Density-matrix bounds for vinylphosphaethyne (H₂CCHCP) as it twists about C2–C3, (8e, 7o)

The model geometry is planar Cs, with these bond lengths in Å: C1–P 1.55; C1–C2 1.42; C2–C3 1.34; C2–H1 1.10; C3–H2 1.09; C3–H3 1.09. Angles: P–C1–C2 180°, C1–C2–C3 125°, H1–C2–C3 119°, H2–C3–C2 121°, H3–C3–C2 121°. Dihedral: C1–C2–C3–H2 180°. From there the two halves turn rigidly about C2–C3, until the dihedral C1–C2–C3–H2 is θ = 180°, 160°, 140°, 125°, 110°, 100° and 90°. At each point H is the Coulomb Hamiltonian of 8 electrons in the 7 natural orbitals of a singlet CASSCF/6-31G solution, with 14 inner orbitals kept full. This finite model is defined by its integrals in double precision, and its lower bounds say nothing about the continuum.

Orbitals at 180° (main atomic weights):
1: on P; P 3s 43%, P 3p 36%
2: π(C–P, C–C); C1 2p 37%, C2 2p 29%, P 3p 21%
3: in-plane π(C1–P); P 3p 52%, C1 2p 47%
4: π(C1–P, C2–C3); C3 2p 35%, P 3p 32%, C2 2p 22%
5: π*(C1–P, C2–C3); C3 2p 35%, P 3p 31%, C1 2p 18%
6: in-plane π*(C1–P); C1 2p 50%, P 3p 48%
7: π*(C–P, C–C); C2 2p 34%, C1 2p 33%, P 3p 17%

E(θ) is H's lowest singlet eigenvalue, in millihartree (mEh) from −455.919 hartree. The correlation energy will mean its depth below Φ, the closed-shell determinant of these orbitals with most weight in that state (or the lowest, where none has any). How do the lower bounds hold up along this path, and do MP2 or coupled cluster fall below them?

Energy bounds are rounded outwards (lower ones down, upper ones up), and MP2, CCSD and CCSD(T) energies towards E. The bounds' gaps, and the percentages that follow, come from the printed numbers.

⟨H⟩ is linear in the one- and two-electron density matrices (the moments), so its minimum under conditions that every state obeys is a lower bound, here certified in interval arithmetic. The minimizing moments are called the optimum. With annihilators a, occupations n = a†a and their total N, ⟨B†B⟩ ≥ 0 for any linear combination B of monomials aa (D), a†a† (Q) or a†a (G). For aaa (T1) or a†aa (T2), the three-electron terms cancel in ⟨B†B + BB†⟩ ≥ 0. The moments are spin-invariant, and obey the sum rules ⟨X(N − 8)⟩ = ⟨XS_z⟩ = 0 for X = 1 or a†a.

Full CI gives the trial state Ψ, which is numerically exact, so the gaps below are the lower bounds' own slack.
θ | natural occupations | weight of Φ | correlation energy | E ≤
180° | 1.99 1.93 1.91 1.88 0.13 0.09 0.07 | 0.86 | 110 | −109.742
160° | 1.99 1.93 1.91 1.87 0.13 0.09 0.07 | 0.86 | 111 | −101.999
140° | 1.99 1.92 1.91 1.85 0.16 0.09 0.07 | 0.84 | 113 | −79.511
125° | 1.99 1.92 1.91 1.79 0.22 0.09 0.08 | 0.82 | 118 | −54.725
110° | 1.99 1.91 1.91 1.63 0.38 0.09 0.09 | 0.74 | 130 | −27.295
100° | 1.99 1.91 1.91 1.38 0.62 0.10 0.09 | 0.62 | 147 | −12.474
90° | 1.99 1.91 1.90 1.00 1.00 0.10 0.10 | < 0.01 | 261 | −6.502
At 90°, Φ's low weight depends on the choice of orbitals: Ψ's leading configuration has two open shells, and mixing those gives a closed-shell determinant with at least half that configuration's weight.
At 90°, Φ is a poor reference. It may lie well above the Hartree–Fock determinant, which would make the relative gaps there look smaller.

Lower bounds, with each gap as a share of the correlation energy:
θ | DQ | DQG | DQG+T1 | DQG+T1+T2
180° | −435 (296%) | −116.96 (6.6%) | −113.32 (3.3%) | −110.748 (0.91%)
160° | −435 (300%) | −109.44 (6.7%) | −105.65 (3.3%) | −103.011 (0.91%)
140° | −438 (317%) | −87.68 (7.2%) | −83.40 (3.4%) | −80.546 (0.92%)
125° | −443 (329%) | −63.95 (7.8%) | −58.90 (3.5%) | −55.803 (0.91%)
110° | −449 (324%) | −38.02 (8.3%) | −31.95 (3.6%) | −28.454 (0.89%)
100° | −451 (298%) | −23.99 (7.8%) | −17.55 (3.5%) | −13.694 (0.83%)
90° | −452 (171%) | −18.26 (4.5%) | −11.67 (2.0%) | −7.745 (0.48%)
mean seconds | 0.1 | 0.2 | 0.5 | 4.5

Next is the DQG optimum, uncertified. An eigenvalue is the least value of a condition's mean square over B with coefficients of norm 1 (– if above −10⁻⁵).
θ | DQG gap | largest difference from Ψ's occupations | T1 eigenvalue | T2 eigenvalue | gap closed by T1
180° | 7.218 | 0.017 | −0.0094 | −0.015 | 50%
160° | 7.441 | 0.018 | −0.0097 | −0.015 | 51%
140° | 8.169 | 0.020 | −0.010 | −0.017 | 52%
125° | 9.225 | 0.023 | −0.012 | −0.019 | 55%
110° | 10.725 | 0.021 | −0.014 | −0.022 | 57%
100° | 11.516 | 0.013 | −0.015 | −0.024 | 56%
90° | 11.758 | 0.015 | −0.016 | −0.024 | 56%

At 180°, Ψ has the leading weights |2222000⟩ 0.863, |2220200⟩ 0.029, |2121101⟩ 0.028 (digits are occupations of that point's natural orbitals, in order). The DQG optimum violates T2, for example on orbitals 2 [π(C–P, C–C)], 4 [π(C1–P, C2–C3)], 5 [π*(C1–P, C2–C3)] and 7 [π*(C–P, C–C)]. Take B₁ = a†₇↓a₅↑a₂↑ and B₂ = a†₇↓a₇↑a₄↑ (braces are anticommutators).
rounded mean of | Ψ | DQG
{B₁†, B₁} = n₂↑n₅↑(1−n₇↓) + (1−n₂↑)(1−n₅↑)n₇↓ = n₇↓ + n₂↑n₅↑ − n₂↑n₇↓ − n₅↑n₇↓ | 0.0412 | 0.0536
{B₂†, B₂} = n₄↑n₇↑(1−n₇↓) + (1−n₄↑)(1−n₇↑)n₇↓ | 0.0142 | 0.0028
{B₁†, B₂} = [(1−n₇↓) + n₇↓]a†₂↑a†₅↑a₇↑a₄↑ = a†₂↑a†₅↑a₇↑a₄↑ | −0.0200 | −0.0188
In the last column the cross term's size exceeds the Cauchy–Schwarz limit √(0.0536×0.0028) = 0.0123. For B = B₁ + 2B₂, ⟨B†B + BB†⟩ = 0.0536 + 4×0.0028 − 4×0.0188 = −0.0104, against 0.0180 in Ψ. Alone, this 2×2 block gives E ≥ −116.88, closing 1.1% of the gap.

That optimum also violates T1, for example on orbitals 2 [π(C–P, C–C)], 5 [π*(C1–P, C2–C3)] and 7 [π*(C–P, C–C)]. For B = a₇↑a₅↑a₂↑, {B†, B} = n₂↑n₅↑n₇↑ + (1−n₂↑)(1−n₅↑)(1−n₇↑) = 1 − n₂↑ − n₅↑ − n₇↑ + n₂↑n₅↑ + n₂↑n₇↑ + n₅↑n₇↑ has the mean 0.001 in Ψ, but −0.003 in that optimum. Alone, this inequality gives E ≥ −116.91, closing 0.7% of the gap.

At 90°, where the DQG gap is largest in mEh, Ψ has the leading weights |2221100⟩ 0.883, |2211110⟩ 0.039, |2021102⟩ 0.028. The DQG optimum violates T2, for example on orbitals 2 [π(C1–P)], 3 [π(C1–P, C1–C2)] and 7 [π*(C1–P)]. Take B₁ = a†₃↓a₃↑a₂↑ and B₂ = a†₇↓a₇↑a₂↑.
rounded mean of | Ψ | DQG
{B₁†, B₁} = n₂↑n₃↑(1−n₃↓) + (1−n₂↑)(1−n₃↑)n₃↓ = n₃↓ + n₂↑n₃↑ − n₂↑n₃↓ − n₃↑n₃↓ | 0.0256 | 0.0132
{B₂†, B₂} = n₂↑n₇↑(1−n₇↓) + (1−n₂↑)(1−n₇↑)n₇↓ | 0.0048 | −0.0007
{B₁†, B₂} = [n₂↑ + (1−n₂↑)]a†₃↑a†₇↓a₇↑a₃↓ = a†₃↑a†₇↓a₇↑a₃↓ | 0.0032 | 0.0099
The last column's −0.0007 for B₂ is already impossible, and the cross term makes it worse. For B = B₁ − B₂, ⟨B†B + BB†⟩ = 0.0132 − 0.0007 − 2×0.0099 = −0.0073, against 0.0240 in Ψ. Alone, this 2×2 block gives E ≥ −18.01, closing 2.1% of the gap.

That optimum also violates T1, for example on orbitals 2 [π(C1–P)], 3 [π(C1–P, C1–C2)] and 7 [π*(C1–P)]. Take B₁ = a₇↓a₃↑a₂↑ and B₂ = a₇↑a₃↓a₂↑.
rounded mean of | Ψ | DQG
{B₁†, B₁} = n₂↑n₃↑n₇↓ + (1−n₂↑)(1−n₃↑)(1−n₇↓) = 1 − n₂↑ − n₃↑ − n₇↓ + n₂↑n₃↑ + n₂↑n₇↓ + n₃↑n₇↓ | 0.008 | 0.001
{B₂†, B₂} = n₂↑n₃↓n₇↑ + (1−n₂↑)(1−n₃↓)(1−n₇↑) | 0.006 | 0.000
{B₁†, B₂} = [n₂↑ + (1−n₂↑)]a†₃↑a†₇↓a₇↑a₃↓ = a†₃↑a†₇↓a₇↑a₃↓ | 0.003 | 0.010
In the last column B₂ has a mean square of about zero, which by Cauchy–Schwarz leaves no room for such a cross term. For B = B₁ − B₂, ⟨B†B + BB†⟩ = 0.001 + 0.000 − 2×0.010 = −0.019, against 0.008 in Ψ. Alone, this 2×2 block gives E ≥ −18.03, closing 2.0% of the gap.

MP2, CCSD (iterated from the CISD amplitudes) and CCSD(T) are floating-point values for the same H, on the restricted Hartree–Fock solution that Φ relaxes to. A – means that the method was not run, the reference being too poor, or did not converge. A ? means that the printed bounds do not decide. Unmarked values lie above E.
θ | HOMO–LUMO gap (hartree) | MP2 | CCSD | CCSD(T)
180° | 0.42 | −81.8 | −108.00 | −108.58
160° | 0.42 | −73.2 | −100.25 | −100.85
140° | 0.40 | −47.6 | −77.75 | −78.42
125° | 0.37 | −17.5 | −52.97 | −53.77
110° | 0.32 | 22.1 | −25.67 | −26.86
100° | 0.28 | 54.4 | −11.19 | −13.29 ?
90° | – | – | – | –
None of the values shown falls below a lower bound.

One point's lower bound and another's upper bound enclose E(90°) − E(180°), which the trial energies put at 103.24.
conditions | at least | at most | width over that
DQG | −18.26 − (−109.742) = 91.482 | −6.502 − (−116.96) = 110.458 | 18%
DQG+T1 | −11.67 − (−109.742) = 98.072 | −6.502 − (−113.32) = 106.818 | 8.5%
DQG+T1+T2 | −7.745 − (−109.742) = 101.997 | −6.502 − (−110.748) = 104.246 | 2.2%
DQG proves that 180° is the lowest of these points in this orbital space, whereas DQ cannot rule out 160°, 140°, 125°, 110°, 100° or 90°.